Rotational levels of ¹³⁰Te³²S up to J = 80

For the ³Σ⁻ state of ¹³⁰Te³²S, with electron spin ignored, let ρ = r/(2.245 Å) > 0 be the scaled bond length and z = 1 − 1/ρ. At rotational quantum number J, in cm⁻¹,

H_J = 0.1304(−d²/dρ² + J(J + 1)/ρ²) + V, V = 424700z² − 529000z³ − 432000z⁴ − 775000z⁵ + 30000000z⁶.

The constant B = 0.1304 belongs to the reduced mass 25.657 u. V was fitted to B3LYP/def2-TZVPP energies from 2.05 to 2.53 Å (rms error 1 cm⁻¹ about its unrounded minimum) and made to keep a single well outside that range; the rounded numbers define H_J.

Bound the lowest eigenvalue E(J) for J ≤ 80, and the rotational constant B₀ = 0.1304⟨1/ρ²⟩ of the J = 0 state. All claims are about this model, not about experiment.

Bounds, including the coefficients of linear ones, the range of B₀'s percentage change and any figure marked "at least", are rounded outwards (lower ones down, upper ones up). Gaps and percentages come from the printed numbers.

By Sturm's theorem V ≥ 342270z² for all z < 1. The right side is Kratzer's potential, 342270/ρ² − 684540/ρ + 342270. Its 1/ρ² term joins the centrifugal one, leaving a Coulomb problem at any J. With g = 342270/0.1304 = 2624769.94 and n = ½ + √(g + (J + ½)²),

E(J) ≥ 342270·(1 − g/n²).

At J = 0, n = 1620.614252 and E ≥ 211.1; at J = 80, n = 1622.612878 and E ≥ 1053.3. The curve 344000(z − 0.0005)² − 1, also under V and with its own g = 2638036.81, gives a lower bound β on the next level when n is raised by 1.

Trial functions ρ^p exp(−bρ) have rational moments. For J = 0 take p = 1801.9 and b = 1800, so that (3603.8 − k)⟨zᵏ⁺¹⟩ = (3.8 − 2k)⟨zᵏ⟩ + k⟨zᵏ⁻¹⟩ and ⟨z⟩ = 0.00105, ⟨z²⟩ = 0.0002780887, ⟨z³⟩ = 5.701×10⁻⁷, ⟨z⁴⟩ = 2.31×10⁻⁷, ⟨z⁵⟩ = 3.64×10⁻¹⁰ and ⟨z⁶⟩ = 3.21×10⁻¹⁰. The kinetic energy is 0.1304·1800²/3602.8 = 117.2688 and ⟨V⟩ = 118.1043 − 0.3016 − 0.0999 − 0.0003 + 0.0096. The sum ε, rounded up below, is an upper bound, and with the variance σ² Temple's lower bound is ε − σ²/(β − ε).

J | Kratzer's bound | p | b | ε | σ² | β | Temple's bound
0 | 211.1 | 1801.9 | 1800 | 234.981 | 36.4 | 632.9 | 234.889
20 | 265.9 | 1802.2 | 1800 | 289.640 | 36.2 | 687.4 | 289.548
40 | 424.7 | 1802.85 | 1800 | 448.329 | 36.0 | 845.8 | 448.238
60 | 687.3 | 1800 | 1796 | 710.815 | 36.3 | 1107.7 | 710.723
80 | 1053.3 | 1795.5 | 1790 | 1076.708 | 36.9 | 1472.6 | 1076.614

At J = 80 the gap between the bounds, relative to the rotational energy 841.7, is 2.8% with Kratzer's curve (200 ms) and 0.011% with Temple's (60 ms, given β). Mixing in the powers ρ^(p−2) to ρ^(p+2) gives [1076.681035, 1076.681060], or 3.0×10⁻⁶% (5 ms, given β, p and b), and with ρ^(p−4) to ρ^(p+4) the gap is 1.2×10⁻⁷% (7 ms). Those nine functions give 234.955086 ≤ E(0) ≤ 234.955087, 289.613542 ≤ E(20) ≤ 289.613543, 448.303079 ≤ E(40) ≤ 448.303080, 710.788699 ≤ E(60) ≤ 710.788700 and 1076.681056 ≤ E(80) ≤ 1076.681057.

H_J is linear in λ = J(J + 1), so E is a minimum of linear functions and concave in λ. It lies above the chord from λ = 0 to 6480, and below the line given by the J = 0 trial function, whose ⟨1/ρ²⟩ is 3600²/(3603.8·3602.8). For all 81 values of J at once,

234.955 + 0.129895λ ≤ E(J) ≤ 234.981 + 0.130162λ.

At J = 40 (λ = 1640) this reads 447.9828 ≤ E ≤ 448.44668. The chord loses 0.32 there, against 24 for Kratzer's curve.

B₀ is the slope at λ = 0, so it lies between the slopes of the chords on either side. The operator is just as well defined for the unphysical λ = ±¼. Thirteen functions give E ≥ 234.9225474599 at λ = −¼, E ≤ 234.9550864694 at 0 and E ≥ 234.9876254738 at ¼, so 0.130156017 ≤ B₀ ≤ 0.130156038. Zero-point motion thus changes the rotational constant of ¹³⁰Te³²S by −0.1872% to −0.1870%. Dunham's first-order estimate, with ω = 2√(0.1304·424700) and a₁ = −529000/424700 − 2, is B + 3B²(1 + a₁)/ω = 0.130156614, too high by at least 5.7×10⁻⁷.

Concavity also makes the rigid rotor E(0) + B₀λ an upper bound. Its certified excess, beside the usual centrifugal estimate (0.1304²/424700)λ², is:

J | excess | estimate
20 | [0.007070, 0.007081] | 0.00706271
40 | [0.107873, 0.107911] | 0.107686
60 | [0.537408, 0.537488] | 0.53633
80 | [1.68501, 1.68516] | 1.68121

At J = 80 the estimate is too low by at least 0.0037.

Gaps and ratios use the printed bounds unless stated. Intermediate decimals and uncertified values are each rounded from full precision.